Rydberg blockade on a 16-site patch of the Lieb lattice, at detuning Δ = 0

16 atoms sit on a square grid of spacing 1 (dots are empty):
  1  .  .  .  2  .
  3  4  5  6  7  8
  .  .  9  . 10  .
  .  . 11 12 13 14
  .  . 15  .  .  .
  .  . 16  .  .  .
A radius of 1.6 blockades 27 pairs. No such pair may be doubly excited. In units of half the Rabi frequency, H = −Σ σˣᵢ − Δk on the allowed configurations, where k counts excited atoms and Δ = 0. Bound the lowest energy E₀.

Bounds, including those on Hψ/ψ, ⟨k⟩ and the cliques' levels, are rounded outwards (lower ones down, upper ones up). Widths come from the printed bounds.

Keeping the blockade only inside the cliques {1,3,4}, {2,7,8}, {5,6,9}, {10,13,14}, {11,12,15}, {16} enlarges the space, which can only lower the energy. Each clique is then a superatom whose drive grows as √size, with lowest level −√3 > −1.733 and −√1 = −1, so E₀ ≥ −5×1.733 − 1 = −9.665.

Off-diagonal elements are ≤ 0, so E₀ ≥ min Hψ/ψ for any ψ > 0 (Barta). The N(k) configurations with k excitations leave at most F(k) atoms free to be excited. Take ψ = 0.61ᵏ. Then Hψ/ψ (last column) is lowest for an excited set that leaves the most free:
k | N | such a set | its free atoms | F | −k/0.61 − 0.61F ≥
0 | 1 | {} | {1…16} | 16 | −9.76
1 | 16 | {16} | {1…14} | 14 | −10.18
2 | 93 | {1,16} | {2,5…14} | 11 | −9.99
3 | 249 | {1,5,16} | {2,7,8,10…14} | 8 | −9.8
4 | 317 | {1,5,11,16} | {2,7,8,10,13,14} | 6 | −10.22
5 | 175 | {1,2,5,11,16} | {10,13,14} | 3 | −10.03
6 | 29 | {1,2,5,10,11,16} | {} | 0 | −9.84
So this ψ gives E₀ ≥ −10.22. From above, ψ = 0.6ᵏ weights the rows by N×0.36ᵏ ≈ 1, 5.76, 12.1, 11.6, 5.32, 1.06, 0.0631. The unrounded weights give ⟨k⟩ ≥ 2.486, so E₀ ≤ −(2/0.6)⟨k⟩ ≤ −8.28.

Now let ψ be any function of k. Barta gives E₀ ≥ −10 if every ratio r(k) = ψ(k+1)/ψ(k) has F(k)r(k) ≤ 10 − k/r(k−1). Rounding each down:
  r(0) = 10/16 → 0.625
  r(1) = (10 − 1/0.625)/14 → 0.6
  r(2) = (10 − 2/0.6)/11 → 0.606
  r(3) = (10 − 3/0.606)/8 → 0.631
  r(4) = (10 − 4/0.631)/6 → 0.61
  r(5) = (10 − 5/0.61)/3 → 0.601
and finally 10 − 6/0.601 ≈ 0.017 ≥ 0. This is a tridiagonal eigenproblem with squared off-diagonals (k+1)F(k) = 16, 28, 33, 32, 30, 18. Rayleigh's upper bound replaces F(k) by its mean (k+1)N(k+1)/N(k), giving 16, 2²×93/16 ≈ 23.3, 3²×249/93 ≈ 24.1, 4²×317/249 ≈ 20.4, 5²×175/317 ≈ 13.8, 6²×29/175 ≈ 5.97.

Or each excited atom brings its own factor:
atoms | neighbours | factor | true occupation ≈
16 | 16: {15} | 0.88 | 0.40
1, 3 | 1: {3,4} | 0.58 | 0.21
14 | 14: {10,13} | 0.6 | 0.27
2 | 2: {6,7,8} | 0.56 | 0.15
5 | 5: {4,6,9} | 0.64 | 0.25
8 | 8: {2,7,10} | 0.6 | 0.20
11 | 11: {9,12,15} | 0.64 | 0.24
13 | 13: {10,12,14} | 0.56 | 0.15
15 | 15: {11,12,16} | 0.47 | 0.07
4 | 4: {1,3,5,9} | 0.58 | 0.06
7 | 7: {2,6,8,10} | 0.56 | 0.11
6 | 6: {2,5,7,9,10} | 0.6 | 0.10
9 | 9: {4,5,6,11,12} | 0.47 | 0.06
12 | 12: {9,10,11,13,15} | 0.6 | 0.10
10 | 10: {6,7,8,12,13,14} | 0.56 | 0.04
Of the 880 configurations, none is worse than the first of these three:
  {6,8,11,13,16} excited, {1,3,4} free: −2/0.6 − 1/0.64 − 1/0.56 − 1/0.88 − 3×0.58 ≥ −9.558
  {1,5,7,11,13,16} excited, none free: −1/0.58 − 2/0.64 − 2/0.56 − 1/0.88 ≥ −9.557
  {1,2,5,11,13,16} excited, none free: −1/0.58 − 2/0.56 − 2/0.64 − 1/0.88 ≥ −9.557
So E₀ ≥ −9.558, against −10.22 with one factor.

Barta's and Rayleigh's bounds, each optimized separately, with parameters counted after symmetry and widths relative to the 8.5337 that driving provably gains:
  ψ(k), from the two tridiagonal eigenvalues (6 parameters): [−9.9989, −8.3069], 20%
  a factor per excited atom (15 parameters): [−9.5123, −8.5093], 12%
  × a function of k (20 parameters): [−9.1734, −8.5127], 7.7%
  × a factor per free atom (31 parameters, 0.3 s): [−8.6415, −8.5325], 1.3%
  × pair factors at distance 2 in the blockade graph (58 parameters, 0.4 s): [−8.6097, −8.5327], 0.90%
  eigenvector (all 880 configurations): [−8.5338, −8.5337]

Eigenvectors also give E₀ ≥ −7.9119 at Δ = −0.25 and −9.2233 at 0.25. By concavity in Δ, the ground state's ⟨k⟩ lies between 4(8.5337 − 7.9119) = 2.4872 and 4(9.2233 − 8.5337) = 2.7584.